Ground-state conditions on ⟨ZZ⟩ for the transverse-field Ising ferromagnet on the bilayer kagome lattice, J = (−1, −1), h = 3

Spins 1/2 with Pauli matrices X, Y, Z sit on the infinite bilayer kagome lattice. Its 2D cell has six sites (A1 to A6), and A2(0,1) is A2 shifted by (0,1) cells. Each cell's 15 bonds form two symmetry classes:
class 1, J₁ = −1: A1–A2, A1–A2(0,1), A1–A3, A1–A3(−1,1), A2–A3, A2–A3(−1,0), A4–A5, A4–A5(−1,1), A4–A6, A4–A6(0,1), A5–A6, A5–A6(1,0) (in a layer, making separate nets)
class 2, J₂ = −1: A1–A4, A2–A6, A3–A5 (rungs, making dimers)
H = Σ J ZᵢZⱼ − h Σ Xᵢ counts each bond once, with h = 3. Bound z₂, the mean of ⟨ZZ⟩ over the class-2 bonds, from both sides, for every periodic state that has the least energy per site, e.

Bounds and ranges are rounded outwards (lower ends down, upper ends up). Widths and percentages come from the printed numbers.

Let z₁, z₂ be the means of ⟨ZZ⟩ over each class and x that of ⟨X⟩ over the sites. Then e = −2z₁ − 0.5 z₂ − 3x. A ground state is stationary, ⟨[H, O]⟩ = 0 for any local O. It is also stable, ⟨P†[H, P]⟩ ≥ 0, as no local operator P can lower its energy (Bratteli–Kishimoto–Robinson). Both conditions are linear in the state, so they survive averaging over symmetries.

Call A1 site 0 and its neighbours A2, A3, A2(0,1), A3(−1,1), A4 sites 1 to 5. Then
  [H, Z₀]/2i = 3Y₀
  [H, Y₀]/2i = −3Z₀ + X₀Z₁ + X₀Z₂ + X₀Z₃ + X₀Z₄ + X₀Z₅
For P = aZ₀ + ibY₀, stability reads a²(3x) + 2ab(3) + b²(3x + 4z₁ + z₂) ≥ 0 for all real a and b. So x > 0 and, since |⟨ZZ⟩| ≤ 1, the determinant gives 3x² + 5x ≥ 3. That alone proves x ≥ 0.468.
Stationarity of Y₀Z₁, with equivalent strings merged, is
  x + 3⟨Y₀Y₁⟩ − 3z₁ + ⟨X₀Z₁Z₂⟩ + ⟨X₀Z₁Z₃⟩ + ⟨X₀Z₁Z₄⟩ + ⟨X₀Z₁Z₅⟩ = 0.

Any state bounds e from above. These repeat a unit along the given cell vectors, perhaps with commuting or disjoint gates on top, so that interval arithmetic can evaluate them on the infinite lattice.
optimized unit | repeated by | e ≤
six unentangled spins | (1,0) (0,1) | −3.4 + 10⁻⁶
six spins with 15 commuting gates exp(−iθSᶻSᶻ), one a bond, in local axes | (1,0) (0,1) | −3.4213
one 14-site and one 10-site cluster | (2,0) (0,2) | −3.4144
two 12-site clusters joined by eight 3-site gates | (2,−2) (1,1) | −3.4232

The matrix ⟨P†Q⟩ over any list of operators is positive semidefinite in every state. A ground state averaged over symmetries keeps its energy, so entries can be equated under translations and 24 point operations, and many vanish or coincide by spin symmetries and time reversal. Optimizing over the remaining entries, or moments, is a semidefinite program, whose dual certificate is verified in interval arithmetic. The list is centred on A1, with 1 included, and reach is the sum of an operator's sites' distances from the centre, in bonds. This positivity uses X, Y, Z to reach 2 (54); H's own bond strings to reach 4 (29); other Pauli strings on bonds to reach 2 (56); products of spins two steps apart to reach 2 (180). Stability uses X, Y, Z to reach 2 (54); bond strings to reach 1 (45). The equations come from those short products O of two listed operators whose commutator needs no new moment. Each row minimizes and maximizes z₂, and also e where no trial energy is assumed.
row | constraints | moments | equations | z₂ | width, of the possible 2 | e | seconds for z₂
1 | positivity, and e at most the unentangled state's | 1055 | 0 | 0.373 to 0.751 | 19% | ≥ −3.4413 | 4
2 | positivity, and e at most the best trial state's | 1055 | 0 | 0.452 to 0.701 | 12% | ≥ −3.4413 | 3
3 | positivity and stationarity, with no trial state | 1055 | 21 | −0.958 to 0.954 | 96% | −3.4399 to 3.1998 | 2
4 | row 3, and stability for P on one site | 1055 | 21 | −0.114 to 0.650 | 38% | −3.4399 to −3.0187 | 3
5 | row 3, and stability for sums of one-site operators | 1110 | 36 | 0.115 to 0.635 | 26% | −3.4392 to −3.1544 | 4
6 | row 5, with bond strings in those sums | 1316 | 90 | 0.212 to 0.614 | 20% | −3.4382 to −3.2351 | 7
7 | row 6 without stationarity | 1316 | 0 | 0.145 to 0.619 | 24% | −3.4402 to −3.2248 | 4
8 | row 6, and e at most the best trial state's | 1316 | 90 | 0.533 to 0.614 | 4.1% | ≥ −3.4382 | 5
9 | row 8 with longer lists | 3420 | 240 | 0.570 to 0.611 | 2.1% | ≥ −3.4307 | 80

Row 9 takes X, Y, Z to reach 3 (120); three-spin products to reach 2 (270) for positivity and X, Y, Z to reach 3 (120) for stability. The trial energy alone (row 2) leaves a window of 0.249, stability and stationarity alone (row 6) leave 0.402, and together (row 8) they leave 0.081. With no wavefunction at all, the conditions prove e ≤ −3.2351, which is weaker than even the unentangled state.

The rows' certificates aren't printed. Row 9 gives the best lower bound on e, and a trial state the best upper one. So −3.4307 ≤ e ≤ −3.4232, which is 0.0232 to 0.0307 below the unentangled state's −3.4. Quantum Monte Carlo on 864 sites at temperature 1/10 gives an uncertified −3.4236 ± 0.0010.
The result is 0.570 ≤ z₂ ≤ 0.611, from row 9. The unentangled state has 0.640, which is ruled out, and the best trial state has 0.608. Row 8 also bounds other symmetry-averaged means:
mean | proved range
z₁ | 0.541 to 0.615
x | 0.630 to 0.690
ZZ on A1–A5 (2 steps apart) | 0.503 to 0.596
ZZ on A1–A2(1,0) (2 steps apart) | 0.496 to 0.595
ZZ on A1–A1(1,0) (3 steps apart) | 0.477 to 0.601
ZZ on A1–A5(−1,0) (3 steps apart) | 0.486 to 0.599

At other fields, row 6 needs no trial state to give:
h | z₂ | e | width of e's range, relative to its lower end
1 | −0.870 to 0.960 | −2.6004 to −1.3811 | 47%
2 | −0.063 to 0.835 | −2.9068 to −2.3140 | 20%
4 | 0.157 to 0.301 | −4.2109 to −4.1770 | 0.81%
5 | 0.117 to 0.136 | −5.1452 to −5.1398 | 0.10%
7 | 0.077 to 0.079 | −7.0970 to −7.0963 | 0.0099%